A two-dimensional electron and a repulsive charge in a magnetic field, with a flux line: moment bounds

In effective atomic units H = ½(p + A)² + 1/r in the continuum plane, with A_φ = 2r + 0.25/r and no spin. Enclose E, the lowest level that goes as e^(imφ) with m = −3 and vanishes at the origin.

Bounds are rounded outwards (lower ones down, upper ones up). Gaps and percentages come from the printed numbers.

The radial potential is 3.78125/r² + 1/r − 5.5 + 2r². Without the charge, the lowest radial function is g = r^(11/4) exp(−r²), at 2. Write E = 2 − b. Then b < 0, and g as a trial gives b ≥ −0.816 > −2.

The true radial function ψ is positive, so μⱼ = ∫rʲgψ dr are moments of a positive measure. Testing the equation against rʲg gives (b + 2j)μⱼ₊₁ = −μⱼ + ½j(j + 11/2)μⱼ₋₁. From μ₀ = 1,
  μ₁ = −1/b
  μ₂ = (−μ₁ + (13/4)μ₀)/(b + 2) = (4 + 13b)/[4b(2 + b)]
  μ₃ = (−μ₂ + (15/2)μ₁)/(b + 4) = (−64 − 43b)/[4b(2 + b)(4 + b)]
  μ₄ = (−μ₃ + (51/4)μ₂)/(b + 6) = (1072 + 3028b + 663b²)/[16b(2 + b)(4 + b)(6 + b)]
  μ₅ = (−μ₄ + 19μ₃)/(b + 8) = (−30256 − 27500b − 3931b²)/[16b(2 + b)(4 + b)(6 + b)(8 + b)]
  μ₆ = (−μ₅ + (105/4)μ₄)/(b + 10) = (1021504 + 2766080b + 890584b² + 69615b³)/[64b(2 + b)(4 + b)(6 + b)(8 + b)(10 + b)]

So every Hankel determinant of the moments is positive. Each is cleared of positive factors here, and solved within the interval left so far.
  μ₀μ₂ − μ₁²: −8 + 13b² > 0, so b ≤ −0.78446.
  μ₁μ₃ − μ₂²: 448 + 168b − 608b² − 169b³ > 0, so b ≥ −0.81345.
  3×3, from μ₀ to μ₄: −11776 + 15104b + 61504b² − 3456b³ − 62328b⁴ − 27684b⁵ − 3211b⁶ > 0, so b ≤ −0.80214.
  3×3, from μ₁ to μ₅: 27578368 + 47152640b − 4719360b² − 55113280b³ − 49599552b⁴ − 18542760b⁵ − 3054620b⁶ − 181337b⁷ > 0, so b ≥ −0.80283.
  4×4, from μ₀ to μ₆: 155109818368 + 549542166528b + 191225397248b² − 1282128904192b³ − 1562125078528b⁴ + 47412289536b⁵ + 1149254545408b⁶ + 900682781696b⁷ + 344872093888b⁸ + 75744945216b⁹ + 9677073792b¹⁰ + 667355832b¹¹ + 19160037b¹² > 0, so b ≤ −0.80254.

To illustrate, take b a little off the final result. At b = −0.81, μ₁ to μ₅ are 1.234568, 1.693640, 2.371667, 3.703709 and 5.752152, and the matrix from μ₁ has pivots 1.23, 0.0482 and −3.0. At b = −0.79, μ₁ to μ₄ are 1.26582, 1.63982, 2.44668 and 3.54337, and the matrix from μ₀ has pivots 1.00, 0.0375 and −2.8. So both are excluded.

Exact root isolation continues this, with abs(b) taken at the last upper bound:
last moment | degree in b | b ≥ | b ≤ | gap/abs(b) | seconds
μ₂ | 2 | −0.816 | −0.784 | 0.040 | <0.001
μ₃ | 3 | −0.814 | −0.784 | 0.037 | <0.001
μ₄ | 6 | −0.814 | −0.802 | 0.015 | 0.003
μ₅ | 7 | −0.80283 | −0.80214 | 8.6e-4 | 0.003
μ₆ | 12 | −0.80283 | −0.80254 | 3.6e-4 | 0.006
μ₇ | 14 | −0.802569 | −0.802544 | 3.1e-5 | 0.008
μ₈ | 20 | −0.8025688 | −0.8025589 | 1.2e-5 | 0.01
μ₉ | 22 | −0.8025600 | −0.8025589 | 1.4e-6 | 0.02
μ₁₀ | 30 | −0.80255998 | −0.80255956 | 5.2e-7 | 0.03
So 2.80255956 ≤ E ≤ 2.80255998. First-order theory gives b ≈ −√2·Γ(13/4)/Γ(15/4) ≈ −0.8151, which overstates the repulsion by 1.6%.